The spin of six strongly repelling electrons on a seven-site cluster with 14 bonds

The seven sites have one orbital each, and the 14 bonds are 1–2–3, 4–5–6, 1–3, 1–4, 1–5, 1–6, 1–7, 2–4, 2–5, 2–6, 2–7 and 4–7. The Hamiltonian is H = −t Σ hᵢⱼ + U Σ nᵢ↑nᵢ↓, where hᵢⱼ = Σσ (c†ᵢσ cⱼσ + h.c.) hops along a bond. Here t = 1, so energies are in units of t.

This finite Hubbard model holds six electrons, and E(S) is its lowest energy with total spin S. Which spin does the ground state have at large U, and from which U on can that be proved?

Each U that suffices for the proof is rounded up, as are bounds marked ≤. Ratios come from the printed numbers.

The one-electron levels are −4.33530, −0.61803, −0.38931, 0.54322, 1, 1.61803 and 2.18140. The fully polarized state fills the lowest six, for an energy of −2.1814 at any U. There is one hole, and the product of the matrix elements −t is negative around the loop through sites 1, 2 and 3, so Nagaoka's sign condition fails. Let T be the hopping, P project on states with no doubly occupied site, and Q = 1 − P. At U = ∞ only PTP is left.

S | multiplets in P | in Q | lowest of T | lowest of PTP
0 | 35 | 455 | −10.6853 | −2.86057
1 | 63 | 525 | −9.7528 | −2.89592
2 | 35 | 105 | −8.1347 | −2.79392
3 | 7 | 0 | −2.1814 | −2.18140

The triplet wins at U = ∞, and since that state feels no repulsion, its energy E* ≈ −2.89592 is an upper bound at every U. For another spin, let γ be the height of PTP above E*, and κ the depth of T below E*, so that Q(H − E*)Q ≥ U − κ. With B = QTP, the Schur complement shows that this spin lies above E* once U > κ + ‖B(PTP − E*)⁻¹B†‖, and more crudely once U > κ + ‖B‖²/γ. For S = 0 the crude value is about 7.7894 + 26.12/0.03535. Keeping all of QHQ gives the exact U at which the spin passes E*. Each value is rounded up and verified (0.1 s in all), and covers every larger U. S = 3 has no states in Q, and stays above E*.

S | κ | γ | ‖B‖² | U that suffices: crude | with the resolvent | with all of QHQ
0 | 7.7894 | 0.03535 | 26.12 | 747 | 702 | 693
2 | 5.2388 | 0.10200 | 20.00 | 202 | 163 | 157

So the ground state is a triplet for every U ≥ 693. The crude test asks for 1.08 times that, and the resolvent for 1.01 times. The triplet's own energy is lower at finite U, and an upper bound found at one U holds for all smaller U. Using it in place of E* extends the proof a step at a time.

from U | E(1) ≤ | first other spin to reach it | proved down to U
693 | −2.9263 | 0 | 373
373 | −2.9523 | 0 | 267
267 | −2.9747 | 0 | 215
215 | −2.9937 | 0 | 184
184 | −3.0101 | 0 | 164
164 | −3.0240 | 0 | 150
150 | −3.0359 | 0 | 140
140 | −3.0458 | 0 | 132

Together these prove S = 1 for all U ≥ 132, where we stop. Uncertified values of E(S) − E*, for the spins that depend on U, are:

U | S = 0 | S = 1 | S = 2
10 | −2.075 | −1.860 | −1.432
20 | −1.118 | −1.003 | −0.689
50 | −0.446 | −0.415 | −0.217
100 | −0.208 | −0.209 | −0.058
200 | −0.087 | −0.105 | 0.022
500 | −0.014 | −0.042 | 0.070
1000 | 0.011 | −0.021 | 0.086

Other electron numbers N < 7 go the same way.

N | E* | other S | κ | γ | ‖B‖² | U with the resolvent | with all of QHQ
2 | −6.9509 (S = 0) | 1 | −1.9976 | 1.9976 | 0.00 | 0 | 0
3 | −6.9008 (S = 1/2) | 3/2 | −1.5582 | 1.5582 | 0.00 | 0 | 0
4 | −6.5372 (S = 1) | 0 | 3.3695 | 0.0391 | 23.55 | 488 | 480
4 | the same | 2 | −1.7378 | 1.7378 | 0.00 | 0 | 0
5 | −5.2056 (S = 1/2) | 3/2 | 3.9291 | 0.0833 | 21.42 | 255 | 248
5 | the same | 5/2 | −1.4062 | 1.4062 | 0.00 | 0 | 0